The fourth electron miniband of a CdZnSe/ZnSe superlattice with seven layers in 21.5 nm

At zero in-plane momentum, an electron's envelope u(z) has H = −(d/dz) p (d/dz) + V, with p = (38.1/m) meV nm² for a relative mass m. These model layers repeat without end:

layer | material | d (nm) | V (meV) | m
1 | ZnSe | 1.5 | 250 | 0.16
2 | Cd0.3Zn0.7Se | 5 | 0 | 0.14
3 | Cd0.15Zn0.85Se | 2.5 | 120 | 0.15
4 | ZnSe | 1.5 | 250 | 0.16
5 | Cd0.15Zn0.85Se | 5 | 120 | 0.15
6 | ZnSe | 1 | 250 | 0.16
7 | Cd0.3Zn0.7Se | 5 | 0 | 0.14

Enclose miniband 4 for all Bloch vectors, in meV.

All bounds are rounded outwards (lower ones down, upper ones up). Widths, gaps and percentages come from the printed bounds.

A free (Neumann) cut lets u jump, so it can only lower the levels. A hard (Dirichlet) one forces u = 0, and can only raise them. Neither leaves any dependence on the Bloch vector. Cutting all seven interfaces leaves boxes with levels V + p(jπ/d)², from j = 0 if free and j = 1 if hard. Here p ≈ 238.13, 272.1, 254.0, 238.13, 254.0, 238.13, 272.1 and pπ²/d² ≈ 1045, 107.4, 401.1, 1045, 100.3, 2350, 107.4. Rounded outwards, the free levels start 0, 0, 107, 107, 120 and the hard ones 108, 108, 221, 430, 430.

Cutting through the middles of layers 1, 4 and 6 leaves three wells.

between layers | lowest free levels ≥ | lowest hard levels ≤
1 and 4 | 38.4, 138.9, 236.3 | 50.2, 183.2, 344.0
4 and 6 | 140.8, 229.9 | 184.5, 378.0
6 and 1 | 34.1, 149.7 | 68.9, 276.0

Sorted, these put miniband 4 in [140.8, 184.5] and miniband 5 above 149.7, which doesn't separate them.

Each level is certified by a count. A layer's solution with end values u and w gives ⟨H − E⟩ = a(u² + w²) − 2buw, where q = √(|E − V|/p), a = pq cot qd and b = pq/sin qd (hyperbolic if E < V). Adding these forms gives an exact Schur complement, a cyclic matrix in which neighbouring interfaces couple by −b (the last by +b if u is antiperiodic). So the levels below E number Σ ⌊qd/π⌋, over layers with E > V, plus that matrix's negative pivots (Wittrick–Williams).

By Floquet theory the bottom of miniband 4 is the fourth antiperiodic level. At E = 153.5, with p and q unrounded in the later columns:

layer | E − V | q | qd | a | b
1 | −96.5 | 0.6366 | 0.955 | 204.30 | 136.97
2 | 153.5 | 0.7510 | 3.755 | 290.24 | −354.98
3 | 33.5 | 0.3632 | 0.908 | 72.02 | 117.03
4 | −96.5 | 0.6366 | 0.955 | 204.30 | 136.97
5 | 33.5 | 0.3632 | 1.816 | −23.07 | 95.08
6 | −96.5 | 0.6366 | 0.637 | 269.45 | 222.77
7 | 153.5 | 0.7510 | 3.755 | 290.24 | −354.98

From the interface before layer 1, the diagonal is 494.54, 494.54, 362.26, 276.32, 181.23, 246.38, 559.69 and the corner entry −354.98. These rounded entries have pivots 495, 457, 86.3, 118, 21.7, −170, 3.8, of the same signs as the exact ones, so the count is 2 + 1 = 3 and the bottom is above 153.5.

The top of miniband 4 is the fourth periodic level. At E = 169.6:

layer | E − V | q | qd | a | b
1 | −80.4 | 0.5811 | 0.872 | 197.05 | 140.30
2 | 169.6 | 0.7894 | 3.947 | 206.34 | −297.88
3 | 49.6 | 0.4419 | 1.105 | 56.46 | 125.64
4 | −80.4 | 0.5811 | 0.872 | 197.05 | 140.30
5 | 49.6 | 0.4419 | 2.209 | −83.34 | 139.80
6 | −80.4 | 0.5811 | 0.581 | 264.34 | 225.23
7 | 169.6 | 0.7894 | 3.947 | 206.34 | −297.88

From the interface before layer 1, the diagonal is 403.39, 403.39, 262.80, 253.51, 113.71, 181.00, 470.68 and the corner entry 297.88. These rounded entries have pivots 403, 355, 12.6, −1003, 133, 34.4, −14.9, of the same signs as the exact ones, so the count is 2 + 2 = 4 and the top is below 169.6.

Bisecting on the same count gives the levels for each choice of cut:

cut at | bottom ≥ | top ≤ | excess over the last row's width | time
every interface | 107 | 430 | 1921% | –
every barrier | 140.8 | 184.5 | 173% | 0.5 s
middle of layer 1 only | 150.4 | 176.0 | 60% | 0.1 s on average
middle of layer 2 only | 152.9 | 176.4 | 47% | –
middle of layer 3 only | 153.4 | 182.2 | 80% | –
middle of layer 4 only | 153.06 | 169.69 | 4.1% | –
middle of layer 5 only | 153.3 | 190.4 | 132% | –
middle of layer 6 only | 150.5 | 174.0 | 47% | –
middle of layer 7 only | 153.0 | 194.0 | 157% | –
no cut | 153.55 | 169.53 | – | 69 ms

The free cut in layer 1 loses about 3.2 at the bottom. Adding γu² just after it and subtracting γu² just before it changes nothing in the uncut crystal, but makes the bound 153.52 at γ = 570, 153.55 at γ = 1100 and 153.54 at γ = 2300 meV nm. These γ are chosen from the uncut crystal's edge state, as about half, once and twice its p(du/dz)/u ≈ 1137 there.

With no cut, the bottom is also at most 153.56 and the top at least 169.52, so the width lies in [15.96, 15.98]. Miniband 3 ends in [150.01, 150.02], so the gap below lies in [3.53, 3.55]. Miniband 5 starts in [194.35, 194.36], so the gap above lies in [24.82, 24.84].